⁵²V in the f7/2–p3/2 shell model with a surface delta force, spin 0

⁵²V is modelled as three protons and nine neutrons outside an inert ⁴⁰Ca core, in the finite basis of the orbits 0f7/2 and 1p3/2 at ε = 0 and 2.1 MeV. They interact only through the surface delta force −4πA δ(Ω₁₂), with all radial integrals set to 1 and A = 0.5 MeV. Bound E, the lowest of the 104 levels with spin I = 0.

Bounds are rounded outwards (lower ones down, upper ones up). Gaps come from the printed numbers, and each set of other percentages is rounded to sum to 100%, counting any unlisted rest.

Diagonal elements of the interaction V, in MeV:
f7/2–f7/2, J = 0…7: −2.00, −1.05, −0.48, −0.49, −0.23, −0.47, −0.12, −0.82
f7/2–p3/2, J = 2…5: −0.69, −0.76, −0.06, −1.33 (T = 0) and −1.03, 0, −0.32, 0 (T = 1)
p3/2–p3/2, J = 0…3: −1.00, −0.60, −0.20, −0.60
Between J = 0 pairs in f7/2, p3/2, V ≈ [−2.00, −1.41; −1.41, −1.00].

Average over all determinants of protons (f7/2)³, neutrons (f7/2)⁸ (p3/2)¹. Pair counts times means of the unrounded V, isospin 0 then 1, are 13.5·(−0.6667) + 41.5·(−0.2857) for f7/2–f7/2 and 1.5·(−0.7500) + 9.5·(−0.2500) for f7/2–p3/2. With Σε = 2.1, this centroid, taken without regard to spin, is −22.26.

H is the sum over 66 pairs of V + (ε₁ + ε₂)/11, whose lowest eigenvalues, with their (J, T), are at least −2.884 (0, 1), −1.659 (5, 0), −1.640 (3, 0) and −1.553 (2, 1). So E ≥ 66·(−2.884) ≥ −190.35. By Yang's bound one pair state holds at most 12·14/(2·24) = 7/2 pairs, so filling the multiplets gives E ≥ (21/2)·(−2.884) + (77/2)·(−1.659) + 17·(−1.640) ≥ −122.04.

Minimizing ⟨H⟩ over two-body density matrices that obey necessary conditions gives a lower bound. Coupled to good angular momentum, the matrix has 30 entries, with ⟨I²⟩ = 0 and ⟨T²⟩ ≥ 12. D, Q and G require ⟨O†O⟩ ≥ 0 for O = aa, a†a† and a†a, and T1 and T2 require ⟨O†O + OO†⟩ ≥ 0 for a†a†a† and a†a†a, in blocks labelled by the rank and isospin of O. Where a row's optimum clearly violates a block not yet imposed, one is named. The last row gives up isospin averaging, to fix exactly Z = 3 valence protons.
conditions | blocks, largest size | E ≥ | gap | violated eigenvalue | time
D | 12, 3 | −110.40 | 2982% | G(1, 0): −4.9 | 10 ms
DQ | 24, 3 | −110.39 | 2981% | G(1, 0): −5.0 | 30 ms
DG | 28, 4 | −38.34 | 462% | Q(5, 0): −0.030 | 40 ms
DQG | 40, 4 | −38.17 | 456% | T2(5/2, 1/2): −0.36 | 40 ms
+T1 | 58, 12 | −33.44 | 291% | T2(1/2, 1/2): −0.14 | 80 ms
+T2 | 79, 34 | −30.13 | 175% | – | 0.3 s
+sharp Z | 86, 68 | −28.44 | 116% | – | 2 s
From above, diagonalization (4,280 states, 0.9 s) gives −25.12. So −28.44 ≤ E ≤ −25.12 MeV, with the lower bound from the +sharp Z row, whose own certificate isn't printed. Gaps to that upper bound are shares of 2.86 MeV, the trial state's gain below the centroid.

In the trial state, the DQG certificate's squares make up its gap of 13.05 MeV (G 87%, Q 9%, D 4%). Of its 16 G blocks, these matter most. Listed, from unrounded values, are the lowest eigenvalue at the DQ optimum, the MeV lost if the block is dropped, its squares' value in the trial state, and the main transitions in its leading square (where that is well determined).
block | eigenvalue | loss | value | transitions
(3, 0) | −5.00 | 4.0 | 1.19 | 40% p3/2→f7/2, 27% f7/2→f7/2, 26% p3/2→p3/2
(5, 0) | −2.76 | 3.8 | 2.53 | 53% p3/2→f7/2, 31% f7/2→p3/2, 16% f7/2→f7/2
(2, 1) | −0.59 | 1.3 | 3.99 | 39% p3/2→f7/2, 27% f7/2→f7/2, 20% f7/2→p3/2
(7, 0) | −1.43 | 0.72 | 0.49 | 100% f7/2→f7/2
(2, 0) | −2.76 | 0.71 | 0.73 | 66% p3/2→f7/2, 24% f7/2→f7/2, 5% f7/2→p3/2
(1, 0) | −5.00 | 0.21 | 0.23 | –
(4, 0) | −2.76 | 0.19 | 0.47 | 54% p3/2→f7/2, 29% f7/2→f7/2, 17% f7/2→p3/2
(3, 1) | −1.33 | 0.15 | 1.25 | 38% f7/2→f7/2, 38% p3/2→p3/2, 14% p3/2→f7/2

The orbits' occupations (uncertified), and the number of pairs in the fullest J = 0 isotriplet:
optimum | f7/2 | p3/2 | pairs
DQ | 8.00 | 4.00 | 37.43
DQG | 8.44 | 3.56 | 3.24
+T1 | 9.40 | 2.60 | 3.12
+T2 | 9.86 | 2.14 | 2.16
diagonalization | 9.47 | 2.53 | 1.73

The lowest level of each of these spins, with the same H, has these two lower bounds and upper bound:
I | DQG | +T2, proton number fixed exactly | E ≤
0 | −38.17 | −28.44 | −25.12
1 | −38.13 | −28.37 | −25.47
2 | −38.05 | −28.24 | −25.82
3 | −37.92 | −28.03 | −25.71
4 | −37.74 | −27.73 | −25.68
5 | −37.52 | −27.34 | −25.68
6 | −37.24 | −26.85 | −24.64
These figures can't order I = 0, 1, 3, 4, 5 or 6 against I = 2.